Binary alloy on the compressed body-centred tetragonal lattice, with V₁, V₂, V₃, V₄ and V₆

The infinite compressed body-centred tetragonal lattice consists of the integer points (x, y, z) with all three coordinates even or all odd, with metric R² = 2x² + 2y² + z². Each site has an occupation n = 0 or 1, and H = Σ V nᵢnⱼ, counting each pair once, with couplings labelled by symmetry class. A solute atom has n = 1, and a host atom n = 0.

class | R² | example | pairs per site
1 | 4 | (0,0,0) to (0,0,2) | 1
2 | 5 | (0,0,0) to (1,1,1) | 4
3 | 8 | (0,0,0) to (2,0,0) | 2
4 | 12 | (0,0,0) to (2,0,2) | 4
6 | 16 | (0,0,0) to (2,2,0), Δz = 0 | 2

Bound the least energy per site E₀ at each concentration θ from 0 to 1/2, for (V₁, V₂, V₃, V₄, V₆) = (−4, 2, 2, 1, 2), (20, 9, 20, 20, −20), (10, 7, −1, 2, 2), (3, 1, −1, 3, 1), (20, 12, 11, 9, −11) and (3, 1, 1, 1, −1).

With spatial averages θ = ⟨n⟩ and P = ⟨nᵢnⱼ⟩, the energy per site is E = V₁P₁ + 4V₂P₂ + 2V₃P₃ + 4V₄P₄ + 2V₆P₆. An inequality that holds in every state of a small cluster can be averaged over all the cluster's symmetry images. That makes it a linear constraint on these moments in any configuration, periodic or not. Below, a, b, c, … are the values on a cluster's sites, in order, and brackets give the classes of their pairs. Coexisting domains of two structures attain the chord between their points (θ, E). Kanamori's method proves a chord to be E₀ by writing E minus the chord as a sum of nonnegative terms.

For (−4, 2, 2, 1, 2), E = −4P₁ + 8P₂ + 4P₃ + 4P₄ + 4P₆. A search of periodic cells suggests these structures, with moments (θ, P₁, P₂, P₃, P₄, P₆):
I: the pure host; (0, 0, 0, 0, 0, 0); E = 0
II: solute atoms only where 2x + y ≡ 0 mod 5 (5-site cell, space group I4/m); (1/5, 1/5, 0, 0, 0, 0); E = −4/5
III: solute atoms only where 2x + y ≡ 0, 2 mod 5 (5-site cell, space group C2/m); (2/5, 2/5, 1/10, 1/10, 1/10, 1/10); E = 2/5
IV: solute atoms only where x − y ≡ 0 mod 4 (2-site cell, space group Cmmm); (1/2, 1/2, 1/4, 0, 0, 1/2); E = 2

On the right triangle a (0,0,0), b (2,0,0), c (0,0,2) [ac in class 1; ab in 3; bc in 4], the integer N = b+c−a has ⟨N⟩ = θ and ⟨N²⟩ = 3θ − 2P₁ − 2P₃ + 2P₄, so N(N−1) ≥ 0 gives L₁ = θ − P₁ − P₃ + P₄ ≥ 0.
Chord I–II is exact, as E + 4θ = 4L₁ + 8P₂ + 8P₃ + 4P₆ ≥ 0.
On the sites of L₁, (a+b−c)(a+b−c−1) ≥ 0 gives L₂ = θ − P₁ + P₃ − P₄ ≥ 0.
On the 5-site cluster a (0,0,0), b (2,2,0), c (1,1,1), d (2,0,2), e (0,2,2) [ac, bc, cd, ce in 2; ad, ae, bd, be in 4; ab, de in 6], N = a+b+c+d+e has ⟨N⟩ = 5θ and ⟨N²⟩ = 5θ + 8P₂ + 8P₄ + 4P₆, so (N−1)(N−2) ≥ 0 gives L₃ = 1 − 5θ + 4P₂ + 4P₄ + 2P₆ ≥ 0.
Chord II–III is exact, as E − (6θ − 2) = 4L₂ + 2L₃ ≥ 0.
On a (0,0,0), b (2,0,0), c (0,2,0), d (2,2,0), e (1,1,1) [ae, be, ce, de in 2; ab, ac, bd, cd in 3; ad, bc in 6], N = a+b+c+d+e has ⟨N⟩ = 5θ and ⟨N²⟩ = 5θ + 8P₂ + 8P₃ + 4P₆, so (N−2)(N−3) ≥ 0 gives L₄ = 3 − 10θ + 4P₂ + 4P₃ + 2P₆ ≥ 0.
Chord III–IV is exact, as E − (16θ − 6) = 4L₁ + 2L₄ ≥ 0.

The formation energies E − 16θ are −4 (II), −6 (III) and −6 (IV). A linear program at fixed θ also bounds E₀, starting from the range that the one-site moment leaves each term alone (Fréchet's inequalities). The table gives its bound at the θ of II, III and IV as larger clusters are admitted, and the worst gap there, relative to the 54/25 by which III beats a random arrangement with the same θ, which has E = 64/25.

θ | 1/5 | 2/5 | 1/2 | gap
each term alone (Fréchet) | −4/5 | −8/5 | −2 | 185%
plus L on ≤ 3 sites | −4/5 | −8/5 | −2 | 185%
plus L on ≤ 5 sites | −4/5 | 2/5 | 2 | 0

For (20, 9, 20, 20, −20), E = 20P₁ + 36P₂ + 40P₃ + 80P₄ − 40P₆. The candidates are:
I: θ = 0, E = 0
V: solute atoms only where 3x + 3y + 2z ≡ 0 mod 12 (6-site cell, space group Cmmm); (1/6, 0, 0, 0, 0, 1/6); E = −20/3
VI: solute atoms only where 2x + 2y + z ≡ 0, 1 mod 8 (8-site cell, space group Imma); (1/4, 0, 1/16, 0, 0, 1/4); E = −31/4
VII: solute atoms only where 3x + 3y + 2z ≡ 0, 4 mod 12 (6-site cell, space group Cmmm); (1/3, 1/6, 1/12, 0, 0, 1/3); E = −7
IV: θ = 1/2, E = −1

On (0,0,0), (2,2,0) [in class 6], L₅ = ⟨a(1−b)⟩ = θ − P₆ ≥ 0.
Chord I–V is exact, as E + 40θ = 40L₅ + 20P₁ + 36P₂ + 40P₃ + 80P₄ ≥ 0.
On the octahedron a (0,0,0), b (2,0,0), c (1,−1,1), d (1,1,1), e (0,0,2), f (2,0,2) [ae, bf in 1; ac, ad, bc, bd, ce, cf, de, df in 2; ab, cd, ef in 3; af, be in 4], N = a+b+c+d+e+f has ⟨N⟩ = 6θ and ⟨N²⟩ = 6θ + 4P₁ + 16P₂ + 6P₃ + 4P₄, so (N−1)(N−2) ≥ 0 gives L₆ = 1 − 6θ + 2P₁ + 8P₂ + 3P₃ + 2P₄ ≥ 0.
Chord V–VI is exact, as E − (−13θ − 9/2) = 40L₅ + (9/2)L₆ + 11P₁ + (53/2)P₃ + 71P₄ ≥ 0.
On the rectangle a (0,0,0), b (2,0,0), c (0,0,2), d (2,0,2) [ac, bd in 1; ab, cd in 3; ad, bc in 4], N = a+b+c+d has ⟨N⟩ = 4θ and ⟨N²⟩ = 4θ + 4P₁ + 4P₃ + 4P₄, so (N−1)(N−2) ≥ 0 gives L₇ = 1 − 4θ + 2P₁ + 2P₃ + 2P₄ ≥ 0.
Chord VI–VII is exact, as E − (9θ − 10) = 40L₅ + (9/2)L₆ + (11/2)L₇ + (31/2)P₃ + 60P₄ ≥ 0.
On the rhombus a (1,−1,−1), b (0,0,0), c (2,0,0), d (1,1,1) [ab, ac, bd, cd in 2; bc in 3; ad in 4], N = a+b+c+d has ⟨N⟩ = 4θ and ⟨N²⟩ = 4θ + 8P₂ + 2P₃ + 2P₄, so (N−1)(N−2) ≥ 0 gives L₈ = 1 − 4θ + 4P₂ + P₃ + P₄ ≥ 0.
Chord VII–IV is exact, as E − (36θ − 19) = 40L₅ + 10L₇ + 9L₈ + 11P₃ + 51P₄ ≥ 0.
The formation energies E − 136θ are −88/3 (V), −167/4 (VI), −157/3 (VII) and −69 (IV). At θ = 1/2 the linear program's bound, with Fréchet's inequalities always kept, drops from −1 to −11 without L₇ and −3 without L₈. No other single L matters there.

For (10, 7, −1, 2, 2), E = 10P₁ + 28P₂ − 2P₃ + 8P₄ + 4P₆. The candidates are:
I: θ = 0, E = 0
VIII: solute atoms only where 2x + z ≡ 0 mod 5 (5-site cell, space group C2/m); (1/5, 0, 0, 1/10, 0, 0); E = −1/5
IX: solute atoms only where z ≡ 0 mod 3 (3-site cell, space group I4/mmm); (1/3, 0, 0, 1/3, 0, 1/3); E = 2/3
X: solute atoms only where 2x + z ≡ 0, 1 mod 5 (5-site cell, space group C2/m); (2/5, 0, 1/10, 3/10, 1/20, 1/5); E = 17/5
XI: solute atoms only where z ≡ 0, 1 mod 4 (4-site cell, space group P4/nmm); (1/2, 0, 1/4, 1/2, 0, 1/2); E = 8

On (0,0,0), (2,0,0), (0,2,0) [ab, ac in 3; bc in 6], (b+c−a)(b+c−a−1) ≥ 0 gives L₉ = θ − 2P₃ + P₆ ≥ 0.
Chord I–VIII is exact, as E + θ = L₉ + 10P₁ + 28P₂ + 8P₄ + 3P₆ ≥ 0.
Chord VIII–IX is exact, as E − ((13/2)θ − 3/2) = (3/2)L₃ + L₉ + 10P₁ + 22P₂ + 2P₄ ≥ 0.
On (0,0,0), (1,1,1), (0,0,2) [ac in 1; ab, bc in 2], (a+b+c−1)(a+b+c−2) ≥ 0 gives L₁₀ = 1 − 3θ + P₁ + 2P₂ ≥ 0.
On a (0,0,−2), b (1,1,−1), c (2,0,0), d (0,2,0), e (1,1,1), f (0,0,2), add these lines, whose means follow the arrows:
  −(a + f) − 2(b + c + d + e) → −10θ
  be → P₁
  ab + bc + bd + ce + de + ef → 6P₂
  ac + ad + cf + df → 4P₄
  cd → P₆
Over 2⁶ states the least sum is −3, so L₁₁ = 3 − 10θ + P₁ + 6P₂ + 4P₄ + P₆ ≥ 0.
Chord IX–X is exact, as E − (41θ − 13) = L₃ + L₉ + 9L₁₀ + L₁₁ ≥ 0.
On the sites of L₃, N = a+b+c+d+e has ⟨N⟩ = 5θ and ⟨N²⟩ = 5θ + 8P₂ + 8P₄ + 4P₆, so (N−2)(N−3) ≥ 0 gives L₁₂ = 3 − 10θ + 4P₂ + 4P₄ + 2P₆ ≥ 0.
Chord X–XI is exact, as E − (46θ − 15) = L₉ + 9L₁₀ + L₁₁ + L₁₂ ≥ 0.
The formation energies E − 48θ are −49/5 (VIII), −46/3 (IX), −79/5 (X) and −16 (XI).

For (3, 1, −1, 3, 1), E = 3P₁ + 4P₂ − 2P₃ + 12P₄ + 2P₆. The candidates are:
I: θ = 0, E = 0
VIII: θ = 1/5, E = −1/5
IX: θ = 1/3, E = 0
XI: θ = 1/2, E = 1

Chord I–VIII is exact, as E + θ = L₉ + 3P₁ + 4P₂ + 12P₄ + P₆ ≥ 0.
Chord VIII–IX is exact, as E − ((3/2)θ − 1/2) = (1/2)L₃ + L₉ + 3P₁ + 2P₂ + 10P₄ ≥ 0.
On the sites of L₁₁, add:
  −2(a + b + e + f) − 3(c + d) → −14θ
  be → P₁
  2(ab + ef) + bc + bd + ce + de → 8P₂
  2(ac + ad + cf + df) → 8P₄
  2cd → 2P₆
Over 2⁶ states the least sum is −4, so L₁₃ = 4 − 14θ + P₁ + 8P₂ + 8P₄ + 2P₆ ≥ 0.
Chord IX–XI is exact, as E − (6θ − 2) = L₉ + (1/2)L₁₃ + (5/2)P₁ + 8P₄ ≥ 0.
The formation energies E − 19θ are −4 (VIII), −19/3 (IX) and −17/2 (XI).

For (20, 12, 11, 9, −11), E = 20P₁ + 48P₂ + 22P₃ + 36P₄ − 22P₆. The candidates are:
I: θ = 0, E = 0
V: θ = 1/6, E = −11/3
VI: θ = 1/4, E = −5/2
IX: θ = 1/3, E = 0
XII: solute atoms only at (0,0,−2), (0,0,0), (1,1,1), (1,3,1), (0,0,4), (0,2,4), with periods (2,2,0), (2,−2,0), (1,1,7) (14-site cell, space group Cmmm); (3/7, 1/14, 1/7, 2/7, 0, 3/7); E = 36/7
IV: θ = 1/2, E = 11

Chord I–V is exact, as E + 22θ = 22L₅ + 20P₁ + 48P₂ + 22P₃ + 36P₄ ≥ 0.
Chord V–VI is exact, as E − (14θ − 6) = 22L₅ + 6L₆ + 8P₁ + 4P₃ + 24P₄ ≥ 0.
On a (0,0,−2), b (2,0,−2), c (1,−1,−1), d (1,1,−1), e (0,0,0), f (2,0,0), g (1,−1,1), k (1,1,1), l (0,0,2), m (2,0,2), add:
  −2(a + b + c + d + g + k + l + m) − 4(e + f) → −24θ
  2(ae + bf + el + fm) + cg + dk → 10P₁
  ac + ad + bc + bd + ce + cf + de + df + eg + ek + fg + fk + gl + gm + kl + km → 16P₂
  3ef + 2(ab + lm) + cd + gk → 9P₃
  2(af + be + em + fl) + ck + dg → 10P₄
Over 2¹⁰ states the least sum is −5, so L₁₄ = 5 − 24θ + 10P₁ + 16P₂ + 9P₃ + 10P₄ ≥ 0.
Chord VI–IX is exact, as E − (30θ − 10) = 22L₅ + (10/3)L₆ + (4/3)L₁₄ + 16P₄ ≥ 0.
On the sites of L₆, N = a+b+c+d+e+f has ⟨N⟩ = 6θ and ⟨N²⟩ = 6θ + 4P₁ + 16P₂ + 6P₃ + 4P₄, so (N−2)(N−3) ≥ 0 gives L₁₅ = 3 − 12θ + 2P₁ + 8P₂ + 3P₃ + 2P₄ ≥ 0.
On a (1,1,−1), b (0,0,0), c (2,0,0), d (1,−1,1), e (1,1,1), f (0,0,2), g (2,0,2), k (1,1,3), add:
  −2(a + b + c + f + g + k) − 4(d + e) → −20θ
  2(ae + ek) + bf + cg → 6P₁
  ab + ac + bd + be + cd + ce + df + dg + ef + eg + fk + gk → 12P₂
  3de + bc + fg → 5P₃
  2(ad + dk) + bg + cf → 6P₄
Over 2⁸ states the least sum is −5, so L₁₆ = 5 − 20θ + 6P₁ + 12P₂ + 5P₃ + 6P₄ ≥ 0.
Chord IX–XII is not proved: E − (54θ − 164/9) = 22L₅ + (2/3)L₇ + (7/9)L₁₄ + (31/9)L₁₅ + (2/3)L₁₆ + 16P₄ ≥ 0 falls 2/9 short, at moments (7/18, 1/18, 1/9, 2/9, 0, 7/18) for which no structure was found.
On (0,0,0), (1,1,1), (2,0,2) [ab, bc in 2; ac in 4], (a+b+c−1)(a+b+c−2) ≥ 0 gives L₁₇ = 1 − 3θ + 2P₂ + P₄ ≥ 0.
Chord XII–IV is exact, as E − (82θ − 30) = 22L₅ + 8L₇ + 2L₁₅ + 16L₁₇ ≥ 0.
The formation energies E − 104θ are −21 (V), −57/2 (VI), −104/3 (IX), −276/7 (XII) and −41 (IV). At θ = 1/2 the linear program's bound drops from 11 to 25/3 without L₇, 71/7 without L₁₅ and 113/11 without L₁₇. No other single L matters there.

For (3, 1, 1, 1, −1), E = 3P₁ + 4P₂ + 2P₃ + 4P₄ − 2P₆. The candidates are:
I: θ = 0, E = 0
V: θ = 1/6, E = −1/3
VI: θ = 1/4, E = −1/4
IX: θ = 1/3, E = 0
XII: θ = 3/7, E = 1/2
XI: θ = 1/2, E = 1

Chord I–V is exact, as E + 2θ = 2L₅ + 3P₁ + 4P₂ + 2P₃ + 4P₄ ≥ 0.
Chord V–VI is exact, as E − (θ − 1/2) = 2L₅ + (1/2)L₆ + 2P₁ + (1/2)P₃ + 3P₄ ≥ 0.
Chord VI–IX is exact, as E − (3θ − 1) = 2L₅ + (1/6)L₆ + (1/6)L₁₄ + P₁ + 2P₄ ≥ 0.
On the sites of L₁₄, add:
  −2(a + b + c + d + g + k + l + m) − 5(e + f) → −26θ
  2(ae + bf + el + fm) + cg + dk → 10P₁
  ac + ad + bc + bd + ce + cf + de + df + eg + ek + fg + fk + gl + gm + kl + km → 16P₂
  4ef + ab + cd + gk + lm → 8P₃
  2(af + be + em + fl) + ck + dg → 10P₄
Over 2¹⁰ states the least sum is −6, so L₁₈ = 3 − 13θ + 5P₁ + 8P₂ + 4P₃ + 5P₄ ≥ 0.
On a (0,0,−2), b (2,0,−2), c (0,2,−2), d (2,2,−2), e (1,1,−1), f (0,0,0), g (2,0,0), k (0,2,0), l (2,2,0), m (1,1,1), o (0,0,2), p (2,0,2), r (0,2,2), s (2,2,2), t (1,1,3), u (0,0,4), v (2,0,4), w (0,2,4), β (2,2,4), add:
  −2(a + b + c + d + u + v + w + β) − 6(f + g + k + l + o + p + r + s) − 8(e + m + t) → −88θ
  4(em + fo + gp + kr + ls + mt) + 2(af + bg + ck + dl + ou + pv + rw + sβ) → 40P₁
  2(ae + be + ce + de + ef + eg + ek + el + fm + gm + km + lm + mo + mp + mr + ms + ot + pt + rt + st + tu + tv + tw + tβ) → 48P₂
  2(fg + fk + gl + kl + op + or + ps + rs) → 16P₃
  2(fp + fr + go + gs + ko + ks + lp + lr) + ag + ak + bf + bl + cf + cl + dg + dk + ov + ow + pu + pβ + ru + rβ + sv + sw → 32P₄
Over 2¹⁹ states the least sum is −24, so L₁₉ = 3 − 11θ + 5P₁ + 6P₂ + 2P₃ + 4P₄ ≥ 0.
Chord IX–XII is not proved: E − ((21/4)θ − 415/232) = 2L₅ + (27/232)L₇ + (1/116)L₁₆ + (37/116)L₁₈ + (13/58)L₁₉ + (71/58)P₄ ≥ 0 falls 9/232 short, at moments (23/58, 1/58, 7/58, 8/29, 0, 23/58) for which no structure was found.
On the sites of L₁₆, add:
  −3(b + c + f + g) − 4(a + k) − 6(d + e) → −32θ
  4(ae + ek) + bf + cg → 10P₁
  2(ab + ac + fk + gk) + bd + be + cd + ce + df + dg + ef + eg → 16P₂
  4de + bc + fg → 6P₃
  4(ad + dk) + bg + cf → 10P₄
Over 2⁸ states the least sum is −9, so L₂₀ = 9 − 32θ + 10P₁ + 16P₂ + 6P₃ + 10P₄ ≥ 0.
Chord XII–XI is exact, as E − (7θ − 5/2) = 2L₅ + (1/4)L₇ + (1/4)L₂₀ + P₄ ≥ 0.
The formation energies E − 11θ are −13/6 (V), −3 (VI), −11/3 (IX), −59/14 (XII) and −9/2 (XI). At θ = 1/2 the linear program's bound drops from 1 to 3/4 without L₇. No other single L matters there.

The searches whose results were kept took 6 s.